Two-electron density-matrix bounds for HSO⁺ with O–S–H at 75°, (8e, 7o)

The model geometry is Cs, with these bond lengths in Å: S–O 1.45; S–H 1.40. Angle: H–S–O 104°. From there the angle O–S–H is set to 75°. H is the Coulomb Hamiltonian of 8 electrons in the 7 natural orbitals of a ¹A′ CASSCF/def2-SVP solution, with 8 inner orbitals (7 a′, 1 a″) kept full. This finite model is defined by its integrals in double precision, and its lower bounds say nothing about the continuum.

Orbitals (Cs labels; main atomic weights; outer means beyond the valence shells):
1 (a′): mainly s; O 2s 66%, S 3s 15%
2 (a′): O 2p
3 (a′): σ(S–O); O 2p 66%, S 3p 30%
4 (a″): π(S–O); O 2p 54%, S 3p 44%
5 (a″): π*(S–O); S 3p 52%, O 2p 44%
6 (a′): σ*(S–O); S 3p 46%, O 2p 23%, non-valence 14%
7 (a′): outer O p

The determinant Φ with occupations |2222000⟩ lies at −472.3059 hartree. E is H's lowest singlet eigenvalue, in millihartree (mEh) from there, and −E will be called the correlation energy. How closely does each positivity condition bound E, and what does it forbid?

Energy bounds are rounded outwards (lower ones down, upper ones up). The gaps and percentages that follow come from the printed numbers, and are rounded down where marked ≥.

⟨H⟩ is linear in the one- and two-electron density matrices (the moments), so its minimum under conditions that every state obeys is a lower bound, here certified in interval arithmetic. The minimizing moments are called the optimum. With annihilators a, occupations n = a†a and their total N, ⟨B†B⟩ ≥ 0 for any linear combination B of monomials aa (D), a†a† (Q) or a†a (G). For aaa (T1) or a†aa (T2), the three-electron terms cancel in ⟨B†B + BB†⟩ ≥ 0. The moments are spin-invariant, and obey the sum rules ⟨X(N − 8)⟩ = ⟨XS_z⟩ = 0 for X = 1 or a†a. So the 8 electrons form 10 singlet and 18 triplet pairs, and the 6 holes 6 and 9. The 365 distinct moments fill blocks of these sizes.
operators | A′ | A″
D, Q, spin 0 | 18 | 10
D, Q, spin 1 | 11 | 10
G, spin 0 | 29 | 20
G, spin 1 | 29 | 20
T1, spin 1/2 | 60 | 52
T1, spin 3/2 | 15 | 20
T2, spin 1/2 | 185 | 158
T2, spin 3/2 | 75 | 72

H couples Φ by V = 187 mEh to a function with occupations |2220200⟩ that lies Δ = 688 above it, so those two alone reach about Δ/2 − √(V² + Δ²/4) = −48. Full CI (260 ¹A′ functions) gives a state Ψ with the leading weights |2222000⟩ 0.931, |2220200⟩ 0.033, |2211110⟩ 0.013, |2121101⟩ 0.0055, |2202020⟩ 0.0049, |2112011⟩ 0.0046 and occupations 1.995, 1.981, 1.969, 1.912, 0.094, 0.032, 0.017. Ψ proves E ≤ −128.658 and is numerically exact, so a lower bound's gap to that is its own slack. Among cheaper upper bounds, CISD (51 functions) gives −121.0, CISDT (134 functions) gives −121.5 and CISDTQ (222 functions) gives −128.552.

In the ladder, Pauli caps each spin orbital at one electron. An eigenvalue is the least value of a condition's mean square over B with coefficients of norm 1, and the last column has those below −10⁻⁵ of the next two conditions, at each optimum.
conditions | E ≥ | gap | gap over −E | seconds | eigenvalues
D | −3548 | 3419.342 | 2658% | 0.04 | Q −2.8, G −11
D+Pauli | −2766 | 2637.342 | 2050% | 0.03 | Q −1.0, G −5.6
DQ | −719 | 590.342 | 459% | 0.05 | G −1.1, T1 −0.24
DG | −151.7 | 23.042 | 18% | 0.07 | Q −0.070, T1 −0.065
DQG | −134.72 | 6.062 | 4.7% | 0.09 | T1 −0.0038, T2 −0.0062
DQG+T1 | −132.58 | 3.922 | 3.0% | 0.2 | T2 −0.0029
DQG+T2 | −129.094 | 0.436 | 0.34% | 1.1 | –
DQG+T1+T2 | −129.094 | 0.436 | 0.34% | 1.3 | –

D alone lets orbital 1 [mainly s] hold 3.73 electrons, and Pauli closes 23% of the D gap.

The D+Pauli optimum violates Q, for example on orbitals 1 [mainly s] and 3 [σ(S–O)]. Take B₁ = a†₁↑a†₁↓ and B₂ = a†₃↑a†₃↓.
rounded mean of | Ψ | D+Pauli
B₁†B₁ = (1−n₁↑)(1−n₁↓) = 1 − n₁↑ − n₁↓ + n₁↑n₁↓ | 0.002 | 1.095
B₂†B₂ = (1−n₃↑)(1−n₃↓) = 1 − n₃↑ − n₃↓ + n₃↑n₃↓ | 0.006 | 0.938
B₁†B₂ = a₁↓a₁↑a†₃↑a†₃↓ = a†₃↑a†₃↓a₁↓a₁↑ | 0.002 | −1.933
In the last column the cross term's size exceeds the Cauchy–Schwarz limit √(1.095×0.938) = 1.013. For B = B₁ + B₂, ⟨B†B⟩ = 1.095 + 0.938 − 2×1.933 = −1.833, against 0.012 in Ψ. In all, Q closes 78% of the D+Pauli gap. Imposing this 2×2 block alone gives E ≥ −2680, or 4.2% of the gain from Q. All of Q on these 2 orbitals gives E ≥ −2506, or 13% of that gain.

The DQ optimum violates G, for example on orbitals 2 [O 2p], 4 [π(S–O)], 5 [π*(S–O)] and 7 [outer O p]. Take B₁ = a†₅↑a₄↑, B₂ = a†₂↑a₇↑ and B₃ = a†₄↓a₅↓.
rounded mean of | Ψ | DQ
B₁†B₁ = n₄↑(1−n₅↑) = n₄↑ − n₄↑n₅↑ | 0.952 | 0.880
B₂†B₂ = (1−n₂↑)n₇↑ = n₇↑ − n₂↑n₇↑ | 0.008 | 0.115
B₃†B₃ = (1−n₄↓)n₅↓ = n₅↓ − n₄↓n₅↓ | 0.043 | 0.114
B₁†B₂ = a†₄↑a₅↑a†₂↑a₇↑ = −a†₂↑a†₄↑a₇↑a₅↑ | 0.033 | 0.316
B₁†B₃ = a†₄↑a₅↑a†₄↓a₅↓ = a†₄↑a†₄↓a₅↓a₅↑ | −0.179 | −0.321
B₂†B₃ = a†₇↑a₂↑a†₄↓a₅↓ = −a†₄↓a†₇↑a₅↓a₂↑ | −0.011 | 0.001
For B = B₁ − 2B₂ + 2B₃, the last column gives ⟨B†B⟩ = 0.880 + 4×0.115 + 4×0.114 − 4×0.316 − 4×0.321 − 8×0.001 = −0.760, against 0.396 in Ψ. In all, G closes 99% of the DQ gap. Imposing this 3×3 block alone gives E ≥ −683, or 6.2% of the gain from G. All of G on these 4 orbitals gives E ≥ −511, or 36% of that gain.

The DG optimum violates Q, for example on orbitals 4 [π(S–O)] and 5 [π*(S–O)]. Take B₁ = a†₅↑a†₅↓ and B₂ = a†₄↑a†₄↓.
rounded mean of | Ψ | DG
B₁†B₁ = (1−n₅↑)(1−n₅↓) = 1 − n₅↑ − n₅↓ + n₅↑n₅↓ | 0.943 | 0.921
B₂†B₂ = (1−n₄↑)(1−n₄↓) = 1 − n₄↑ − n₄↓ + n₄↑n₄↓ | 0.035 | 0.029
B₁†B₂ = a₅↓a₅↑a†₄↑a†₄↓ = a†₄↑a†₄↓a₅↓a₅↑ | −0.179 | −0.203
In the last column the cross term's size exceeds the Cauchy–Schwarz limit √(0.921×0.029) = 0.163. For B = B₁ + 4B₂, ⟨B†B⟩ = 0.921 + 16×0.029 − 8×0.203 = −0.239, against 0.071 in Ψ. In all, Q closes 74% of the DG gap. Imposing this 2×2 block alone gives E ≥ −151.0, or 4.1% of the gain from Q. All of Q on these 2 orbitals gives E ≥ −150.9, or 4.7% of that gain.

The DQG optimum violates T1, for example on orbitals 2 [O 2p], 3 [σ(S–O)] and 7 [outer O p]. For B = a₇↑a₃↓a₂↑ (braces are anticommutators), {B†, B} = n₂↑n₃↓n₇↑ + (1−n₂↑)(1−n₃↓)(1−n₇↑) = 1 − n₂↑ − n₃↓ − n₇↑ + n₂↑n₃↓ + n₂↑n₇↑ + n₃↓n₇↑ has the mean 0.0003 in Ψ, but −0.0011 in that optimum. In all, T1 closes 35% of the DQG gap. Imposing this inequality alone gives E ≥ −134.67, or 2.3% of the gain from T1. All of T1 on these 3 orbitals gives E ≥ −134.67, or 2.3% of that gain.

The DQG optimum violates T2, for example on orbitals 3 [σ(S–O)], 4 [π(S–O)] and 6 [σ*(S–O)]. Take B₁ = a†₄↓a₄↑a₃↑ and B₂ = a†₆↓a₆↑a₃↑.
rounded mean of | Ψ | DQG
{B₁†, B₁} = n₃↑n₄↑(1−n₄↓) + (1−n₃↑)(1−n₄↑)n₄↓ = n₄↓ + n₃↑n₄↑ − n₃↑n₄↓ − n₄↑n₄↓ | 0.0069 | 0.0037
{B₂†, B₂} = n₃↑n₆↑(1−n₆↓) + (1−n₃↑)(1−n₆↑)n₆↓ | 0.0010 | 0.0007
{B₁†, B₂} = [n₃↑ + (1−n₃↑)]a†₄↑a†₆↓a₆↑a₄↓ = a†₄↑a†₆↓a₆↑a₄↓ | 0.0018 | 0.0029
In the last column the cross term's size exceeds the Cauchy–Schwarz limit √(0.0037×0.0007) = 0.0016. For B = B₁ − B₂, ⟨B†B + BB†⟩ = 0.0037 + 0.0007 − 2×0.0029 = −0.0014, against 0.0043 in Ψ. In all, T2 closes 93% of the DQG gap. Imposing this 2×2 block alone gives E ≥ −134.66, or 1.1% of the gain from T2. All of T2 on these 3 orbitals gives E ≥ −134.65, or 1.2% of that gain.

The DQG+T1 optimum violates T2, for example on orbitals 3 [σ(S–O)], 5 [π*(S–O)] and 6 [σ*(S–O)]. Take B₁ = a†₅↓a₅↑a₃↑ and B₂ = a†₆↓a₆↑a₃↑.
rounded mean of | Ψ | DQG+T1
{B₁†, B₁} = n₃↑n₅↑(1−n₅↓) + (1−n₃↑)(1−n₅↑)n₅↓ = n₅↓ + n₃↑n₅↑ − n₃↑n₅↓ − n₅↑n₅↓ | 0.01136 | 0.01151
{B₂†, B₂} = n₃↑n₆↑(1−n₆↓) + (1−n₃↑)(1−n₆↑)n₆↓ | 0.00101 | 0.00069
{B₁†, B₂} = [n₃↑ + (1−n₃↑)]a†₅↑a†₆↓a₆↑a₅↓ = a†₅↑a†₆↓a₆↑a₅↓ | −0.00269 | −0.00318
In the last column the cross term's size exceeds the Cauchy–Schwarz limit √(0.01151×0.00069) = 0.00282. For B = B₁ + 3B₂, ⟨B†B + BB†⟩ = 0.01151 + 9×0.00069 − 6×0.00318 = −0.00136, against 0.00431 in Ψ. In all, T2 closes 89% of the DQG+T1 gap. Imposing this 2×2 block alone gives E ≥ −132.56, or 0.6% of the gain from T2. All of T2 on these 3 orbitals gives E ≥ −132.55, or 0.9% of that gain.

The optima's moments, here and above, are uncertified. In this selection, n with no arrow counts both spins, and S is an orbital's spin.
rounded mean of | Ψ | DQG+T1+T2 | DQG+T1 | DQG | DQ
n₁ | 1.995 | 1.995 | 1.994 | 1.994 | 1.990
n₂ | 1.981 | 1.981 | 1.978 | 1.979 | 1.768
n₃ | 1.969 | 1.968 | 1.967 | 1.966 | 1.772
n₄ | 1.912 | 1.912 | 1.907 | 1.902 | 1.771
n₅ | 0.094 | 0.094 | 0.102 | 0.105 | 0.239
n₆ | 0.032 | 0.033 | 0.034 | 0.034 | 0.230
n₇ | 0.017 | 0.017 | 0.018 | 0.019 | 0.229
a†₅↑a†₅↓a₄↓a₄↑ | −0.179 | −0.179 | −0.186 | −0.194 | −0.321
a†₆↑a†₆↓a₃↓a₃↑ | −0.073 | −0.075 | −0.079 | −0.080 | −0.313
a†₇↑a†₇↓a₂↓a₂↑ | −0.052 | −0.052 | −0.057 | −0.061 | −0.315
S₄·S₅ | −0.013 | −0.012 | −0.012 | −0.011 | −0.002
S₃·S₆ | −0.013 | −0.012 | −0.013 | −0.013 | 0.000

So −129.094 ≤ E ≤ −128.658. CISD provably holds at least 121.0/134.72 ≥ 89.8% of the correlation energy by DQG, and 121.0/129.094 ≥ 93.7% by DQG+T1+T2.